The band edge of a layered potential

(a) A particle on the line has H = −d²/dx² + V (ħ²/2m = 1). V is periodic, and each period has layers of widths w = (1, 1, 1) and heights h = (0, 2, 3). Enclose the bottom E₀ of the spectrum.
(b) As in (a), with h = (0, 6, 3).
(c) As in (a), with h = (0, 10, 3).

Bounds are rounded outwards (lower ones down, upper ones up), the free gap is rounded down, and the rank-one test's sum is rounded up. Percentages come from the rounded numbers as printed.

(a) The bottom belongs to a periodic function, and H ≥ V + W′ − W² for any W. The mean of V is μ = (2 + 3)/3 = 5/3, an upper bound. With W′ = μ − V, W passes the interfaces at 0, 5/3, 4/3, 0 plus a constant, so centring it gives E₀ ≥ 5/3 − (5/6)² = 35/36 > 0.9722.

On one period −d²/dx² ≥ Δ(1 − |1⟩⟨1|), with Δ ≤ 4π²/(Σw)², the free gap, and |1⟩ the normalized constant. By Cauchy–Schwarz, H ≥ E if E < Δ and Σw/(h + Δ − E) ≤ Σw/Δ. Here 4π²/9 > 13/3 = Δ, and E = 32/25 passes the rank-one test: 75/229 + 75/379 + 75/454 ≤ 0.6906 ≤ 9/13. So E₀ ≥ 32/25 = 1.28.

For an upper bound let g be periodic with mean zero and g″ = V − μ, so that ∫Vg = −∫g′². At depth t in each layer, the first-order correction is
  g = 1/18 + t − 5t²/6: ∫g′² = 7/27, ∫g² = 1/12
  g = 2/9 − 2t/3 + t²/6: ∫g′² = 7/27, ∫g² = 13/540
  g = −5/18 − t/3 + 2t²/3: ∫g′² = 7/27, ∫g² = 11/180
In all ∫g′² = 7/9, ∫g² = 91/540 and ∫(V − μ)g² = −4/81. So 1 + g gives E₀ ≤ 5/3 + (−7/9 − 4/81)/(3 + 91/540) = 2405/1711 < 1.4057.

So 1.2800 ≤ E₀ ≤ 1.4057, a gap of 48% of the depth below V's mean (0.264). Numerically (uncertified) E₀ ≈ 1.40250. On the same scale the lower bounds 0.9722 and 1.2800 miss it by 163% and 46%, and the upper bounds 1.6667 and 1.4057 by 100% and 1.2%.

(b) The mean of V is μ = (6 + 3)/3 = 3, an upper bound. With W′ = μ − V, W passes the interfaces at 0, 3, 0, 0 plus a constant, so centring it gives E₀ ≥ 3 − (3/2)² = 3/4 = 0.75.

Here 4π²/9 > 13/3 = Δ, and E = 7/4 passes the rank-one test: 12/31 + 12/103 + 12/67 ≤ 0.6828 ≤ 9/13. So E₀ ≥ 7/4 = 1.75.

At depth t in each layer, the first-order correction is
  g = 1/2 + t − 3t²/2: ∫g′² = 1, ∫g² = 17/60
  g = 3t²/2 − 2t: ∫g′² = 1, ∫g² = 17/60
  g = t − 1/2: ∫g′² = 1, ∫g² = 1/12
In all ∫g′² = 3, ∫g² = 13/20 and ∫(V − μ)g² = 0. So 1 + (3/4)g gives E₀ ≤ 3 + (−45/16)/(3 + 117/320) = 777/359 < 2.165.

So 1.750 ≤ E₀ ≤ 2.165, a gap of 47% of the depth below V's mean (0.883). Numerically (uncertified) E₀ ≈ 2.1170. On the same scale the lower bounds 0.750 and 1.750 miss it by 155% and 42%, and the upper bounds 3.000 and 2.165 by 100% and 5.4%.

(c) The mean of V is μ = (10 + 3)/3 = 13/3, an upper bound. With W′ = μ − V, W passes the interfaces at 0, 13/3, −4/3, 0 plus a constant, so centring it gives E₀ ≥ 13/3 − (17/6)² = −133/36 > −3.70, no better than min V.

Here 4π²/9 > 13/3 = Δ, and E = 15/8 passes the rank-one test: 24/59 + 24/299 + 24/131 ≤ 0.671 ≤ 9/13. So E₀ ≥ 15/8 > 1.87.

At depth t in each layer, the first-order correction is
  g = 17/18 + t − 13t²/6: ∫g′² = 79/27, ∫g² = 119/180
  g = −2/9 − 10t/3 + 17t²/6: ∫g′² = 79/27, ∫g² = 517/540
  g = −13/18 + 7t/3 − 2t²/3: ∫g′² = 79/27, ∫g² = 17/60
In all ∫g′² = 79/9, ∫g² = 1027/540 and ∫(V − μ)g² = 884/405. So 1 + (1/2)g gives E₀ ≤ 13/3 + (−79/12 + 221/405)/(3 + 1027/2160) = 19489/7507 < 2.60.

So 1.87 ≤ E₀ ≤ 2.60, a gap of 39% of the depth below V's mean (1.89). Numerically (uncertified) E₀ ≈ 2.441. On the same scale the lower bounds −3.70 and 1.87 miss it by 325% and 30%, and the upper bounds 4.34 and 2.60 by 100% and 8.4%.